Where Temple's bound loses for ¹A₁, ³A₁ and ³B₂ in LiHe₂H⁶⁺ (square, R = 1.25 bohr)

Two electrons move in the continuum around fixed nuclei: Li, He(1), H and He(2) go round a square of side R, where R = 1.25. In atomic units Ĥ = h₁ + h₂ + 1/r₁₂, with h = −∇²/2 − 3/r_Li − 2/r_He(1) − 1/r_H − 2/r_He(2). Energies omit the nuclear repulsion, 2·2/1.25 + 2·6/1.25 + 3/1.7678 + 4/1.7678 ≈ 16.760. The point group is C2v, with Li at (0, 0, 0.66), He(1) at (0, 0.88, −0.22), H at (0, 0, −1.10) and He(2) at (0, −0.88, −0.22). In each of the sectors ¹A₁ (totally symmetric), ³A₁ and ³B₂ (transforming like y), the levels are E₀ ≤ E₁ ≤ …, with each multiplet counted once. How is a trial function's residual spread over kinetic energy, and what does weighting it gain?

Bounds are rounded outwards (lower ones and ρ down, upper ones up), and gaps and percentages come from the printed numbers. Gaps, w and w·m are rounded up, and shares of ‖r‖² down.

Certified lower bounds on the levels of h include −8.439 (1a₁), −6.183 (2a₁), −5.957 (1b₂), −4.084 (3a₁), −3.665 (4a₁) and −3.502 (2b₂). Their sums bound the levels of Ĥ, as the repulsion is positive. Bazley's projection, 1/r₁₂ ≥ (Q r₁₂ Q)⁻¹ with Q spanned by the pairs of 39 orbitals, restores part of it:

sector | some low configurations without repulsion | Bazley's E₀ ≥ | Bazley's E₁ ≥
¹A₁ | (1a₁)² −16.878, 1a₁ 2a₁ −14.622, 1a₁ 3a₁ −12.523 | −15.434 | −13.504
³A₁ | 1a₁ 2a₁ −14.622, 1a₁ 3a₁ −12.523, 1a₁ 4a₁ −12.104 | −13.839 | −11.870
³B₂ | 1a₁ 1b₂ −14.396, 2a₁ 1b₂ −12.140, 1a₁ 2b₂ −11.941 | −13.621 | −11.474

For a normalized ψ of K symmetrized correlated Gaussians, λ = ⟨Ĥ⟩ is an upper bound and r = (Ĥ − λ)ψ is the residual. If λ < ρ ≤ E₁, then (Ĥ − E₀)(Ĥ − ρ) ≥ 0, which gives Temple's E₀ ≥ λ − ‖r‖²/(ρ − λ). Even with half its kinetic energy, h is certified to stay above −14.3. So with T the electrons' kinetic energy and any s > 0, Ĥ + c ≥ (T + s)/2 for c = 28.6 + s/2. Dividing the product by Ĥ + c discounts the residual's short wavelengths, and gives the weighted bound E₀ ≥ λ − μ(ρ + c)/(ρ − λ) for a certified μ ≥ 2⟨r|(T + s)⁻¹|r⟩. Both norms are rounded up far enough to cover the rounding of λ.

Both norms come from m(t) = ⟨r|exp(−tT)|r⟩, in which kinetic energies above about 1/t are damped: ‖r‖² = m(0), and μ must be at least 2∫exp(−st)m(t)dt over t > 0. That integrand is convex, so trapezoids overestimate it, and any μ ≥ Σ w·m will do. The weight w is exp(−st) times the lengths of the intervals beside t, with 2/s for the unbounded one. Each sector's first table has m for several bases, and that sum for the largest, all rounded up. Its second compares some smaller bases' gaps with their error, estimated by the height δ of their λ above the best one.

¹A₁ has ρ = −13.504, s = 5 and c = 31.1:

t | m, K = 16 | m, K = 64 | m, K = 256 | w | w·m
0 | 11.5 | 2.07 | 0.369 | 1.00×10⁻⁶ | 3.69×10⁻⁷
1×10⁻⁶ | not computed | not computed | 0.0336 | 5.00×10⁻⁶ | 1.68×10⁻⁷
5×10⁻⁶ | not computed | not computed | 0.0106 | 1.90×10⁻⁵ | 2.02×10⁻⁷
2×10⁻⁵ | not computed | 0.282 | 0.00409 | 9.50×10⁻⁵ | 3.89×10⁻⁷
0.0001 | 4.68 | 0.104 | 0.00127 | 0.000480 | 6.10×10⁻⁷
0.0005 | 1.63 | 0.0370 | 0.000420 | 0.00190 | 7.98×10⁻⁷
0.002 | 0.530 | 0.0134 | 0.000158 | 0.00941 | 1.49×10⁻⁶
0.01 | 0.140 | 0.00347 | 4.50×10⁻⁵ | 0.0457 | 2.06×10⁻⁶
0.05 | 0.0315 | 0.000684 | 7.39×10⁻⁶ | 0.148 | 1.10×10⁻⁶
0.2 | 0.00471 | 8.61×10⁻⁵ | 6.72×10⁻⁷ | 0.203 | 1.37×10⁻⁷

The sum is at most 7.33×10⁻⁶. With μ = 7.33×10⁻⁶ and λ = −15.3383105 the gap is 7.33×10⁻⁶·17.596/1.8343105 ≤ 0.0000704, against Temple's 0.369/1.8343105 ≤ 0.202. So E₀ ∈ [−15.3383809, −15.3383105].

K | λ | δ | ‖r‖² | μ | Temple gap/δ | weighted gap/δ
4 | −15.189 | 0.149 | 25.0 | 0.248 | 100 | 17
8 | −15.298 | 0.0403 | 16.1 | 0.0807 | 223 | 20
16 | −15.327 | 0.0113 | 11.5 | 0.0236 | 558 | 20
32 | −15.3364 | 0.00191 | 5.29 | 0.00459 | 1511 | 23
64 | −15.33808 | 0.000231 | 2.07 | 0.000592 | 4886 | 25

³A₁ has ρ = −11.87, s = 5 and c = 31.1:

t | m, K = 16 | m, K = 64 | m, K = 256 | w | w·m
0 | 8.91 | 1.95 | 0.380 | 5.00×10⁻⁶ | 1.90×10⁻⁶
5×10⁻⁶ | not computed | not computed | 0.0165 | 2.00×10⁻⁵ | 3.30×10⁻⁷
2×10⁻⁵ | not computed | 0.329 | 0.00647 | 9.50×10⁻⁵ | 6.15×10⁻⁷
0.0001 | 3.19 | 0.125 | 0.00201 | 0.000480 | 9.65×10⁻⁷
0.0005 | 1.21 | 0.0393 | 0.000696 | 0.00190 | 1.33×10⁻⁶
0.002 | 0.527 | 0.0145 | 0.000287 | 0.00941 | 2.71×10⁻⁶
0.01 | 0.174 | 0.00460 | 8.70×10⁻⁵ | 0.0457 | 3.98×10⁻⁶
0.05 | 0.0351 | 0.000967 | 1.49×10⁻⁵ | 0.148 | 2.21×10⁻⁶
0.2 | 0.00443 | 0.000120 | 1.41×10⁻⁶ | 0.203 | 2.87×10⁻⁷

The sum is at most 1.44×10⁻⁵. With μ = 1.44×10⁻⁵ and λ = −13.823230 the gap is 1.44×10⁻⁵·19.23/1.953230 ≤ 0.000142, against Temple's 0.380/1.953230 ≤ 0.195. So E₀ ∈ [−13.823372, −13.823230].

K | λ | δ | ‖r‖² | μ | Temple gap/δ | weighted gap/δ
4 | −13.702 | 0.121 | 21.9 | 0.196 | 99 | 17
8 | −13.771 | 0.0522 | 16.0 | 0.0922 | 161 | 18
16 | −13.811 | 0.0122 | 8.91 | 0.0238 | 376 | 19
32 | −13.8210 | 0.00223 | 4.78 | 0.00505 | 1099 | 22
64 | −13.82293 | 0.000300 | 1.95 | 0.000719 | 3328 | 24

³B₂ has ρ = −11.474, s = 5 and c = 31.1:

t | m, K = 16 | m, K = 64 | m, K = 256 | w | w·m
0 | 8.36 | 1.99 | 0.306 | 1.00×10⁻⁶ | 3.06×10⁻⁷
1×10⁻⁶ | not computed | not computed | 0.0252 | 5.00×10⁻⁶ | 1.26×10⁻⁷
5×10⁻⁶ | not computed | not computed | 0.00856 | 1.90×10⁻⁵ | 1.63×10⁻⁷
2×10⁻⁵ | not computed | 0.298 | 0.00367 | 9.50×10⁻⁵ | 3.49×10⁻⁷
0.0001 | 3.32 | 0.0841 | 0.00133 | 0.000480 | 6.39×10⁻⁷
0.0005 | 1.20 | 0.0299 | 0.000499 | 0.00190 | 9.49×10⁻⁷
0.002 | 0.472 | 0.0114 | 0.000212 | 0.00941 | 2.00×10⁻⁶
0.01 | 0.135 | 0.00314 | 5.71×10⁻⁵ | 0.0457 | 2.61×10⁻⁶
0.05 | 0.0288 | 0.000552 | 8.68×10⁻⁶ | 0.148 | 1.29×10⁻⁶
0.2 | 0.00428 | 5.92×10⁻⁵ | 8.55×10⁻⁷ | 0.203 | 1.74×10⁻⁷

The sum is at most 8.61×10⁻⁶. With μ = 8.61×10⁻⁶ and λ = −13.6049420 the gap is 8.61×10⁻⁶·19.626/2.1309420 ≤ 0.0000793, against Temple's 0.306/2.1309420 ≤ 0.144. So E₀ ∈ [−13.6050213, −13.6049420].

K | λ | δ | ‖r‖² | μ | Temple gap/δ | weighted gap/δ
2 | −13.147 | 0.458 | 27.8 | 0.695 | 36 | 18
4 | −13.455 | 0.150 | 21.0 | 0.233 | 71 | 15
8 | −13.564 | 0.0409 | 13.7 | 0.0760 | 160 | 17
32 | −13.6033 | 0.00164 | 3.99 | 0.00372 | 1143 | 21
64 | −13.60474 | 0.000202 | 1.99 | 0.000510 | 4624 | 23

At most 2.72 m(t) of ‖r‖² can lie at kinetic energies T < 1/t, so the rest lies higher. That share is shown for the largest basis, using a lower bound on its ‖r‖². The table also gives the factors by which the error and the two norms fall as K grows, and the enclosure's width relative to the ionization energy (the ion's ground energy, from a separate trial function, less this level's upper bound: −8.436 + 15.338 = 6.902 for ¹A₁, −8.436 + 13.823 = 5.387 for ³A₁, −8.436 + 13.604 = 5.168 for ³B₂).

sector | share of ‖r‖² | K | δ falls by | μ by | ‖r‖² by | width | seconds for the largest basis
¹A₁ | 1 − 2.72·0.0336/0.368 ≥ 75% at T > 1000000 | 16 → 64 | 49 | 40 | 5.6 | 0.0010% | 110
³A₁ | 1 − 2.72·0.0165/0.379 ≥ 88% at T > 200000 | 16 → 64 | 41 | 33 | 4.6 | 0.0026% | 89
³B₂ | 1 − 2.72·0.0252/0.305 ≥ 77% at T > 1000000 | 8 → 64 | 202 | 149 | 6.9 | 0.0015% | 87